The ground-state spin of Cu₁₂ as a 12-site fragment of the face-centred cubic lattice

All 12 sites are Cu²⁺ (s = 1/2). H = Σ J Sᵢ·Sⱼ over 18 bonds (model values, cm⁻¹):
J = 10 on 1–2, 1–3, 2–3, 3–6, 4–5, 4–6, 4–7, 5–7, 6–7, 6–8, 6–9, 7–9, 7–10, 8–9, 8–11, 9–11, 9–12, 10–12
Without diagonalizing, which total spin from 0 to 6 has the least energy E(S)? M is the total Sᶻ.

Bounds are rounded outwards (lower ones down, upper ones up). Differences and the percentage come from the printed bounds.

Lieb–Mattis fails on the loop 1–2–3–1, with its 3 antiferromagnetic bonds. A best collinear state turns 2, 5, 6, 9, 10 down and frustrates 1–3, 4–7, 6–9, 8–11, for an energy −45 + 2×10 = −25 and |M| = 1. Others tie with it at |M| = 0.

S(A) sums the spins on the sites A, and a ⊗ b → c gives the sizes of two spins and of their sum. In a coupled state Sᵢ acts as gᵢS(A) (projection theorem), with g = 1 at first. Joining A to B adds the energy K times the product S(A)·S(B), where K = Σ J gᵢgⱼ over the bonds between them:
  Align S(7,12) to 1: g = 1/2.
  Align S(9,10) to 1: g = 1/2.
  S₃ with S₆, 1/2 ⊗ 1/2 → 0: product (0 − 0.75 − 0.75)/2 = −0.75, K = 10, energy −7.5.
  S(7,12) with S(9,10), 1 ⊗ 1 → 0: product (0 − 2 − 2)/2 = −2, K = 4×10×(1/2)×(1/2) = 10, energy −20.
  S₄ with S₅, 1/2 ⊗ 1/2 → 0: product (0 − 0.75 − 0.75)/2 = −0.75, K = 10, energy −7.5.
  S₈ with S₁₁, 1/2 ⊗ 1/2 → 0: product (0 − 0.75 − 0.75)/2 = −0.75, K = 10, energy −7.5.
  S₁ with S₂, 1/2 ⊗ 1/2 → 0: product (0 − 0.75 − 0.75)/2 = −0.75, K = 10, energy −7.5.
So min E ≤ −4×7.5 − 20 = −50, with S = 0. A matrix-product state certifies E(0) ≤ −53.048. Any sector with a lower bound above that is out.

Split H − 20M into solvable pieces, whose minima add up to a lower bound. M′ is a piece's own M:
  4 S₁·S₂ − 4M′ is least at 1/2 ⊗ 1/2 → 0: 4×(−0.75) − 4×0 = −3
  4.5 S₃·S₆ − 4M′ is least at 1/2 ⊗ 1/2 → 0: 4.5×(−0.75) − 4×0 = −3.375
  4 S₄·S₅ − 4M′ is least at 1/2 ⊗ 1/2 → 0: 4×(−0.75) − 4×0 = −3; likewise S₈·S₁₁
  2 S₄·S₆ − 2M′ is least at 1/2 ⊗ 1/2 → 0: 2×(−0.75) − 2×0 = −1.5; likewise S₆·S₈
  4 S₇·S₁₀ − 4M′ is least at 1/2 ⊗ 1/2 → 0: 4×(−0.75) − 4×0 = −3; likewise S₉·S₁₂
  9 S₁₀·S₁₂ − 9M′ is least at 1/2 ⊗ 1/2 → 0: 9×(−0.75) − 9×0 = −6.75
  4 S₃·S(1,2,6) − 7M′ is least at 1/2 ⊗ 3/2 → 1: 4×(−1.25) − 7×1 = −12
  3.5 S₆·S(4,8) − 5M′ is least at 1/2 ⊗ 1 → 1/2: 3.5×(−1) − 5×(1/2) = −6
  1.5 S₆·S(3,4,8) is least at 1/2 ⊗ 3/2 → 1: 1.5×(−1.25) = −1.875
  4 S₇·S(5,10) − 6M′ is least at 1/2 ⊗ 1 → 1/2: 4×(−1) − 6×(1/2) = −7; likewise S₉·S(11,12)
  S₇·S(4,9,10) is least at 1/2 ⊗ 3/2 → 1: −1.25; likewise S₉·S(7,8,12)
  3 S(1,2,3)² − 9M′ is least at spin 1/2: 3×0.75 − 9×(1/2) = −2.25
  3 S(4,5,7)² − 9M′ is least at spin 1/2: 3×0.75 − 9×(1/2) = −2.25; likewise S(8,9,11)²
  1.5 S(4,6,7)² is least at spin 1/2: 1.5×0.75 = 1.125; likewise S(6,8,9)²
  3.5 S(6,7,9)² is least at spin 1/2: 3.5×0.75 = 2.625
  S(7,12)·S(9,10) − M′ is least at 1 ⊗ 1 → 0: −2 − 1×0 = −2
Bonds in several pieces get their full J: 6 + 4 = 10 on 1–2, 1–3, 4–5, 5–7; 4.5 + 4 + 1.5 = 10 on 3–6; 3.5 + 3 + 2 + 1.5 = 10 on 4–6; 6 + 3 + 1 = 10 on 4–7; 7 + 3 = 10 on 6–7; 7 + 3×1 = 10 on 7–9; 2×4 + 2×1 = 10 on 7–10; 9 + 1 = 10 on 10–12 (and bonds equivalent by symmetry). The pieces' fields total 9 + 7 + 4 = 20 on 1, 2, 3; 9 + 5 + 4 + 2 = 20 on 4, 8; 9 + 6 + 4 = 19 on 5, 11; 7 + 5 + 4 + 2×2 = 20 on 6; 9 + 6 + 4 + 1 = 20 on 7, 9, 10, 12. The field missing on single spins costs at most 2×1×(1/2) = 1. Subtract the squares' s(s+1) terms, 34.875. The sum is −3 − 3.375 − 2×3 − 2×1.5 − 2×3 − 6.75 − 12 − 6 − 1.875 − 2×7 − 2×1.25 − 2.25 − 2×2.25 + 2×1.125 + 2.625 − 2 − 1 − 34.875 = −104.25, so at M = S, E(S) ≥ −104.25 + 20S. That reaches −53.048 at S ≈ 2.56, and excludes S ≥ 3.

A moment bound minimizes ⟨H⟩ requiring only ⟨O†O⟩ ≥ 0 for spin polynomials O of a given degree (at degree 3, scalars and vectors on connected sites), and that S² acts as S(S+1) in the moments used. Optimality adds two facts about a sector's lowest state: ⟨[H, Sᵢ·Sⱼ×Sₖ]⟩ = 0, and ⟨[O, [H, O]]⟩ ≥ 0 for O = Σ c Sᵢ·Sⱼ. Certified bounds on E(S) (costs are for S = 0), with a dash where one wasn't run:
S | multiplets | degree 1 (32 moments, <0.1 s) ≥ | degree 2 (592, 0.6 s) ≥ | + optimality (592, 1 s) ≥ | + degree 3 (1306, 3 s) ≥ | trial ≤
0 | 132 | −86.647 | −53.222 | −53.141 | −53.049 | −53.048
1 | 297 | −84.958 | −51.181 | −50.884 | −50.049 | −49.866
2 | 275 | −78.878 | −43.709 | – | – | –
The spins not listed are already excluded.

Degree 1 removes none; degree 2 removes S = 1 and 2. E(0) is enclosed to 0.001 cm⁻¹ (0.0019% of 53.048). So the ground state has S = 0. The lowest level of another spin lies between −50.049 + 53.048 = 2.999 and −49.866 + 53.049 = 3.183 cm⁻¹ higher.

Uncertified, symmetrized ⟨Sᵢ·Sⱼ⟩ at S = 0 in the last relaxation (trial state in brackets), for one bond of each symmetry class: −0.75 (−0.75) on 1–2, 0.00 (0.00) on 1–3, −0.58 (−0.58) on 3–6, −0.66 (−0.66) on 4–5, −0.26 (−0.26) on 4–6, −0.001 (−0.001) on 4–7, −0.05 (−0.05) on 5–7, −0.06 (−0.06) on 6–7, −0.44 (−0.44) on 7–9, −0.52 (−0.52) on 7–10, −0.46 (−0.46) on 10–12.